The 3pσ level of ClLi¹⁹⁺ at R = 0.3 bohr

An electron in ℝ³ has H = −½Δ − 17/r_A − 3/r_B in atomic units, with A and B fixed 0.3 apart. In ξ = (r_A+r_B)/0.3 and η = (r_B−r_A)/0.3, 3pσ has axial angular momentum m = 0, one node in ξ and one node in η. We enclose the 3pσ eigenvalue E.

Bounds are rounded outwards (lower ones down, upper ones up). Gaps and percentages come from the printed numbers, unless stated otherwise.

At R = 0 the level is the 3p state of charge 20, at −200/9. 2sσ and 3pσ never cross, so at large R they end at −289/8 (n = 2 on A) and −289/18 (n = 3 on A), 3pσ with parabolic numbers n₁ = 1, n₂ = 1.

With E = −(200/9)p², 2r_Ar_B(H−E) splits into
X = −∂(ξ²−1)∂ + p²(ξ²−1) − 6ξ on ξ > 1 and Y = −∂(1−η²)∂ + p²(1−η²) − 4.2η on |η| < 1.
Let α be X's second eigenvalue, and β Y's second. Both grow with p, and they cancel at the p of 3pσ. So any p and λ with α ≥ λ ≥ −β prove E ≥ −(200/9)p², and the reverse inequalities prove the reverse.

For a lower bound take p = 1.005 and λ = −3.25, and put ν = 6/2p = 200/67 and x = 2.01(ξ−1). Expand in Laguerre functions, f = e^(−x/2) Σ cₖLₖ(x). X is the diagonal 4.02(k+1/2) − ν(ν−1) − 6, plus D†D with D = x d/dx + x/2 − 133/67. D†D is a sum of squares that link neighbouring k. Dropping the squares that reach k ≥ 3 can only lower X + 3.25. It leaves a diagonal tail ≥ 5.39 and this form, exact in the proof and rounded here:
−6.666c₀² − 2.646c₁² + 1.374c₂² + (1.985c₀ + c₁)² + (0.9851c₁ + 2c₂)².
Gaussian elimination, here and below on the exact form, gives the pivots −2.73 (c₀), 0.771 (c₁), 0.339 (c₂). Each negative one counts an eigenvalue under λ, and with one negative pivot, α ≥ −3.25.

On series Σ (2l+1)uₗPₗ(η) of Legendre polynomials, Y − 3.25 has the form Σ [(2l+1)(l²+l−7.45)uₗ² + 4.2(l+1)(uₗ−uₗ₊₁)² + 1.010025(l+1)(l+2)(uₗ−uₗ₊₂)²/(2l+3)]. Dropping the squares that reach l ≥ 5 leaves a tail ≥ 22.55 and this symmetric 5×5 band matrix:
l | diagonal | to l+1 | to l+2 | pivot
0 | −2.577 | −4.2 | −0.6734 | −2.58
1 | −2.538 | −8.4 | −1.212 | 4.31
2 | 16.15 | −12.6 | −1.731 | 3.95
3 | 62.46 | −16.8 | – | 7.79
4 | 131.5 | – | – | 61.5
With one negative pivot, β ≥ 3.25 and E ≥ −(200/9)(1.005)² ≥ −22.45.

For an upper bound keep every square, but set the coefficients with k ≥ 3 or l ≥ 5 to zero, which can only raise α and β. At p = 1, λ = −3.27 and ν = 3, X + 3.27 gives
−6.73c₀² − 2.73c₁² + 1.27c₂² + (2c₀ + c₁)² + (c₁ + 2c₂)²,
with pivots −2.73 (c₀), 0.735 (c₁), −0.171 (c₂), so α < −3.27. Y − 3.27 gives Σ [(2l+1)(l²+l−7.47)uₗ² + 4.2(l+1)(uₗ−uₗ₊₁)² + (l+1)(l+2)(uₗ−uₗ₊₂)²/(2l+3)]:
l | diagonal | to l+1 | to l+2 | pivot
0 | −2.603 | −4.2 | −0.6667 | −2.60
1 | −2.61 | −8.4 | −1.2 | 4.17
2 | 16.03 | −12.6 | −1.714 | 3.32
3 | 64.53 | −16.8 | – | −0.910
4 | 155.0 | – | – | 807
With 2 negative pivots, β < 3.27 and E < −22.22.

Keeping N Laguerre and L Legendre terms, and tuning p, gives these bounds on E. The spreads are the distances between the two bounds on α, and on β, at the true p.
N | L | α spread | β spread | lower | upper | gap/(−E) | time
0 | 0 | – | – | −58.8 | none | – | 5 ms
3 | 3 | 2×10⁻⁶ | 0.9 | −24.9 | −21.8 | 14% | 7 ms
3 | 5 | 2×10⁻⁶ | 0.007 | −22.321 | −22.298 | 0.10% | 6 ms
3 | 7 | 2×10⁻⁶ | 3×10⁻⁶ | −22.299523 | −22.299506 | 7.6×10⁻⁵% | 6 ms
4 | 9 | 9×10⁻⁸ | 2×10⁻¹⁰ | −22.29951069 | −22.29951038 | 1.4×10⁻⁶% | 7 ms
The first row, with no squares, solves 6p + 3/p − 9/p² = 8.2. With long cuts but one whole group of squares omitted, the bound is −45.0 without 4.2(1−η) (102% too low), −28.9 without D†D (30% too low) and −24.7 without p²(1−η²) (11% too low).

Uncertified, the eigenfunctions of X and Y for 3pσ have ⟨ξ⟩ = 2.274, ⟨ξ²⟩ = 7.334, ⟨η⟩ = −0.108 and ⟨η²⟩ = 0.355. So ⟨1/r_A⟩ = (20/3)(2.274 − 0.108)/(7.334 − 0.355) = 2.07, ⟨1/r_B⟩ = (20/3)(2.274 + 0.108)/(7.334 − 0.355) = 2.28. Their unrounded values give ⟨−½Δ⟩ = 19.7 and, by the virial theorem, dE/dR = 8.7.

Stretching ClLi¹⁹⁺ in 3pσ, cuts that reach a gap of 0.01% before rounding give:
R | p | N | L | E
0.15 | 0.51 | 4 | 5 | [−23.162, −23.160]
0.3 | 1.0 | 3 | 6 | [−22.301, −22.299]
0.5 | 1.6 | 3 | 7 | [−20.749, −20.747]
0.8 | 2.5 | 4 | 8 | [−19.361, −19.358]
1.2 | 3.6 | 4 | 10 | [−18.397, −18.396]
2.5 | 7.3 | 3 | 13 | [−17.236, −17.234]
At R = 0.15 the level is below both its limits, so neither −200/9 nor −289/18 bounds it from below.